A one-dimensional mixture of one Bose gas and two Fermi gases with contact repulsion

Spinless particles fill an infinite line, with ħ = 1, total density 1 and pair potentials λc δ(x − x′). We bound the ground-state energy per particle, E, at λ = 0.05, 0.1, 1 and 10.

Species | Density | Mass | c with A | c with B | c with C
A (boson) | 0.6 | 1 | 8 | 4 | 2
B (fermion) | 0.1 | 0.5 | 4 | – | 1
C (fermion) | 0.3 | 5 | 2 | 1 | –

Bounds on E and e(γ) are rounded outwards (lower ones down, upper ones up). Gaps come from the printed numbers.

A Lieb–Liniger gas of density n, inverse mass μ and coupling g has the energy density μn³e(γ)/2, with γ = g/(μn). Here e rises from γ at weak coupling to π²/3, and is enclosed from its integral equation, at the unrounded γ. The lowest state of any symmetry is bosonic, so this is a lower bound for any set of species that share μ and g. Split H into such pieces, where the μ's of those that hold a species add to at most its 1/mass, and the g's of those that hold a pair to at most its λc. The pieces' energies add to a lower bound. Like fermions never meet, so their coupling counts as ∞.

λ | Piece | n | μ | g | γ | e(γ) ≥ | Energy
0.05 | ABC | 1 | 0.064 | 0.05 | 0.781 | 0.52710 | 0.01687
0.05 | AB | 0.7 | 0.45 | 0.15 | 0.476 | 0.35127 | 0.02711
0.05 | AC | 0.9 | 0.058 | 0.05 | 0.958 | 0.61834 | 0.01307
0.05 | A | 0.6 | 0.428 | 0.15 | 0.584 | 0.41648 | 0.01925
0.05 | B | 0.1 | 1.486 | ∞ | ∞ | 3.2898 | 0.00244
0.05 | C | 0.3 | 0.078 | ∞ | ∞ | 3.2898 | 0.00346
So E ≥ 0.0822.
0.1 | ABC | 1 | 0.1 | 0.1 | 1.00 | 0.6391 | 0.03196
0.1 | AB | 0.7 | 0.43 | 0.3 | 0.997 | 0.6375 | 0.04701
0.1 | AC | 0.9 | 0.095 | 0.1 | 1.17 | 0.7194 | 0.02491
0.1 | A | 0.6 | 0.375 | 0.3 | 1.33 | 0.7923 | 0.03209
0.1 | B | 0.1 | 1.47 | ∞ | ∞ | 3.289 | 0.00242
0.1 | C | 0.3 | 0.005 | ∞ | ∞ | 3.289 | 0.00022
So E ≥ 0.1386.
1 | ABC | 1 | 0.12 | 1 | 8.33 | 2.177 | 0.1306
1 | AB | 0.7 | 0.54 | 3 | 7.94 | 2.140 | 0.1982
1 | AC | 0.9 | 0.08 | 1 | 13.9 | 2.526 | 0.0737
1 | A | 0.6 | 0.26 | 3 | 19.2 | 2.705 | 0.0760
1 | B | 0.1 | 1.34 | ∞ | ∞ | 3.289 | 0.0022
So E ≥ 0.480.
10 | ABC | 1 | 0.2 | 10 | 50.0 | 3.042 | 0.304
10 | AB | 0.7 | 0.8 | 30 | 53.6 | 3.057 | 0.419
10 | B | 0.1 | 1 | ∞ | ∞ | 3.289 | 0.002
So E ≥ 0.72. Unused coupling: AA 40, AC 10.

From above, a group of species shares one Lieb–Liniger wavefunction, with μ averaged over its particles and g over its pairs. Groups that overlap are independent, and add the mean field λc n n′ for each two of their species. Separate domains divide the line; n is then the density inside one, and its energy is weighted by its share.

λ | Group | Domain (share) | n | μ | g | γ | e(γ) ≤ | Energy
0.05 | A | 1 (1) | 0.6 | 1 | 0.4 | 0.667 | 0.4641 | 0.05012
0.05 | B | 1 (1) | 0.1 | 2 | ∞ | ∞ | 3.290 | 0.00329
0.05 | C | 1 (1) | 0.3 | 0.2 | ∞ | ∞ | 3.290 | 0.00888
Mean field adds 0.03150, so E ≤ 0.0938.
0.1 | A | 1 (1) | 0.6 | 1 | 0.8 | 1.33 | 0.7925 | 0.08559
0.1 | B | 1 (1) | 0.1 | 2 | ∞ | ∞ | 3.290 | 0.00329
0.1 | C | 1 (1) | 0.3 | 0.2 | ∞ | ∞ | 3.290 | 0.00888
Mean field adds 0.06300, so E ≤ 0.1608.
1 | A | 1 (0.7) | 6/7 | 1 | 8 | 9.33 | 2.262 | 0.4986
1 | B | 2 (0.3) | 1/3 | 2 | ∞ | ∞ | 3.290 | 0.0366
1 | C | 2 (0.3) | 1 | 0.2 | ∞ | ∞ | 3.290 | 0.0987
Mean field adds 0.1000, so E ≤ 0.734.
10 | A | 1 (0.66) | 10/11 | 1 | 80 | 88.0 | 3.146 | 0.780
10 | B | 2 (0.14) | 5/7 | 2 | ∞ | ∞ | 3.290 | 0.168
10 | C | 3 (0.2) | 1.5 | 0.2 | ∞ | ∞ | 3.290 | 0.222
So E ≤ 1.17.

Method | λ = 0.05 | λ = 0.1 | λ = 1 | λ = 10
E ≥, pieces of one species (0.03 s per λ) | 0.0622 | 0.0977 | 0.282 | 0.35
E ≥, pieces of up to two species (0.06 s) | 0.0814 | 0.1370 | 0.468 | 0.66
E ≥, pieces of up to three species (0.07 s) | 0.0822 | 0.1386 | 0.480 | 0.72
E ≤, all independent | 0.0938 | 0.1608 | 0.913 | 6.66
E ≤, one group | 1.4147 | 1.4147 | 1.415 | 1.42
E ≤, all apart | 0.2688 | 0.3760 | 0.923 | 1.17
E ≤, best grouping | 0.0938 | 0.1608 | 0.734 | 1.17
best gap/upper bound | 12% | 14% | 35% | 38%